Four estimates tested against bounds for hard-core bosons on a graph of six sites and seven bonds

The bonds ⟨ij⟩ are 1–2, 1–3, 2–3, 3–4, 3–5, 4–5, 5–6. N bosons, at most one to a site, have H = Σ [V nᵢnⱼ − t(bᵢ†bⱼ + bⱼ†bᵢ)]. On which side of the lowest eigenvalue E₀ do the usual estimates from three moments of a state φ fall?
  (a) N = 2; t = 3 on 3–5 and 1 elsewhere; V = 1 on 1–2, −2 on 1–3, 2–3, 3–5 and −4 elsewhere; φ is built from a configuration of lowest energy
  (b) N = 2; t = 1; V = 8; φ is built from a configuration of lowest energy

Bounds are rounded outwards (lower ones down, upper ones up), while estimates and Ritz values are rounded to the nearest. Percentages come from the rounded numbers as printed.

(a) No off-diagonal element is positive, so by Perron–Frobenius some ground state is nonnegative and has every symmetry. Up to the site permutation (1 2), the amplitudes (with their weights) are ψ₁ on 110000 (1), ψ₂ on 101000 (2), ψ₃ on 100100 (2), ψ₄ on 100010 (2), ψ₅ on 100001 (2), ψ₆ on 001100 (1), ψ₇ on 001010 (1), ψ₈ on 001001 (1), ψ₉ on 000110 (1), ψ₁₀ on 000101 (1), ψ₁₁ on 000011 (1). The weight w counts the configurations that share an amplitude. H is symmetric for the squared norm Σ wψ², and ⟨H⟩ = Σ wψ(Hψ)/Σ wψ². On the amplitudes, H acts as
  (Hψ)₁ = ψ₁ − 2ψ₂
  (Hψ)₂ = −ψ₁ − 3ψ₂ − ψ₃ − 3ψ₄
  (Hψ)₃ = −ψ₂ − ψ₃ − ψ₄ − ψ₆
  (Hψ)₄ = −3ψ₂ − ψ₃ − ψ₄ − ψ₅ − ψ₇
  (Hψ)₅ = −ψ₄ − ψ₅ − ψ₈
  (Hψ)₆ = −2ψ₃ − 4ψ₆ − ψ₇ − 3ψ₉
  (Hψ)₇ = −2ψ₄ − ψ₆ − 2ψ₇ − ψ₈ − ψ₉
  (Hψ)₈ = −2ψ₅ − ψ₇ − ψ₁₀ − 3ψ₁₁
  (Hψ)₉ = −3ψ₆ − ψ₇ − 4ψ₉ − ψ₁₀
  (Hψ)₁₀ = −ψ₈ − ψ₉ − ψ₁₁
  (Hψ)₁₁ = −3ψ₈ − ψ₁₀ − 4ψ₁₁

φ = (0, 0, 0, 0, 0, 1, 0, 0, 0, 0, 0) has Hφ = (0, 0, −1, 0, 0, −4, −1, 0, −3, 0, 0) and H²φ = (0, 1, 5, 2, 0, 28, 9, 1, 25, 3, 0). Its means of H, H² and H³ are −4, 28, −206, so its energy is η = −4, with variance σ² = 12 and third central moment κ = 2. In the span of φ and Hφ, the Ritz values are η + y ± √(y² + σ²) with y = κ/(2σ²), here −47/12 ± √(1/144 + 12) ≈ −7.382, −0.452, and φ's squared overlap with the lower state is p = [1 + y/√(y² + σ²)]/2 ≈ 0.512.

For any positive ψ, the lowest level is a weighted average of the entry-by-entry ratios Hψ/ψ, as the overlap of ψ with that nonnegative ground state shows. So the least ratio is a lower bound (Barta), while ⟨H⟩ is an upper bound. ψ = (3, 11, 12, 12, 4, 58, 26, 10, 56, 10, 11) gives Hψ = (−19, −84, −93, −87, −26, −450, −200, −77, −434, −77, −84), with ratios of about −6.33, −7.64, −7.75, −7.25, −6.5, −7.76, −7.69, −7.7, −7.75, −7.7, −7.64. The least gives E₀ ≥ −225/29 ≥ −7.7587, and ⟨H⟩ = (−57 − 1848 − 2232 − 2088 − 208 − 26100 − 5200 − 770 − 24304 − 770 − 924)/(9 + 242 + 288 + 288 + 32 + 3364 + 676 + 100 + 3136 + 100 + 121) ≤ −7.7191.

Hence −7.7587 ≤ E₀ ≤ −7.7191, a gap of 1.1% of the trial energy's depth below the best unsymmetrized configuration (at −4). Numerically (uncertified) E₀ ≈ −7.7244, so the lower bound has 87% of the slack.

Set against that enclosure, the estimates from φ (with the Ritz values and p unrounded) are
  Weinstein, η − σ: −7.464, above E₀
  Temple, η − σ²/(β − η) with the upper Ritz value for β: −7.382, above E₀
  Davidson, which multiplies the lower Ritz value's gain on η by 2 − p: −9.032, below E₀
  connected moments, η − σ⁴/κ: −76.000, below E₀
Temple's formula has returned the lower Ritz value, an upper bound: it needs a β that is at most the second level. Weinstein's interval η ± σ always holds some level, but here not the lowest.

(b) Now
  (Hψ)₁ = 8ψ₁ − 2ψ₂
  (Hψ)₂ = −ψ₁ + 7ψ₂ − ψ₃ − ψ₄
  (Hψ)₃ = −ψ₂ − ψ₃ − ψ₄ − ψ₆
  (Hψ)₄ = −ψ₂ − ψ₃ − ψ₄ − ψ₅ − ψ₇
  (Hψ)₅ = −ψ₄ − ψ₅ − ψ₈
  (Hψ)₆ = −2ψ₃ + 8ψ₆ − ψ₇ − ψ₉
  (Hψ)₇ = −2ψ₄ − ψ₆ + 8ψ₇ − ψ₈ − ψ₉
  (Hψ)₈ = −2ψ₅ − ψ₇ − ψ₁₀ − ψ₁₁
  (Hψ)₉ = −ψ₆ − ψ₇ + 8ψ₉ − ψ₁₀
  (Hψ)₁₀ = −ψ₈ − ψ₉ − ψ₁₁
  (Hψ)₁₁ = −ψ₈ − ψ₁₀ + 8ψ₁₁

φ = (0, 0, 1, 0, 0, 0, 0, 0, 0, 0, 0) has Hφ = (0, −1, −1, −1, 0, −2, 0, 0, 0, 0, 0) and H²φ = (2, −5, 5, 3, 1, −14, 4, 0, 2, 0, 0). Its means of H, H² and H³ are −2/2, 10/2, 22/2, so η = −1, with σ² = 4 and κ = 24. The Ritz values are 2 ± √(9 + 4) ≈ −1.606, 5.606, and p ≈ 0.916.

ψ = (2, 8, 30, 46, 42, 7, 13, 39, 4, 16, 5) gives Hψ = (0, −22, −91, −139, −127, −21, −38, −118, −4, −48, −15), with ratios of about 0, −2.75, −3.03, −3.02, −3.02, −3, −2.92, −3.03, −1, −3, −3. The least gives E₀ ≥ −91/30 ≥ −3.0334, and ⟨H⟩ = (−352 − 5460 − 12788 − 10668 − 147 − 494 − 4602 − 16 − 768 − 75)/(4 + 128 + 1800 + 4232 + 3528 + 49 + 169 + 1521 + 16 + 256 + 25) ≤ −3.0158.

Hence −3.0334 ≤ E₀ ≤ −3.0158, a gap of 0.58% of the trial energy's depth below the best unsymmetrized configuration (at 0). Numerically E₀ ≈ −3.0168, so the lower bound has 94% of the slack.

Set against that enclosure, the estimates from φ (with the Ritz values and p unrounded) are
  Weinstein: −3.000, above E₀
  Temple: −1.606, above E₀
  Davidson: −1.656, above E₀
  connected moments: −1.667, above E₀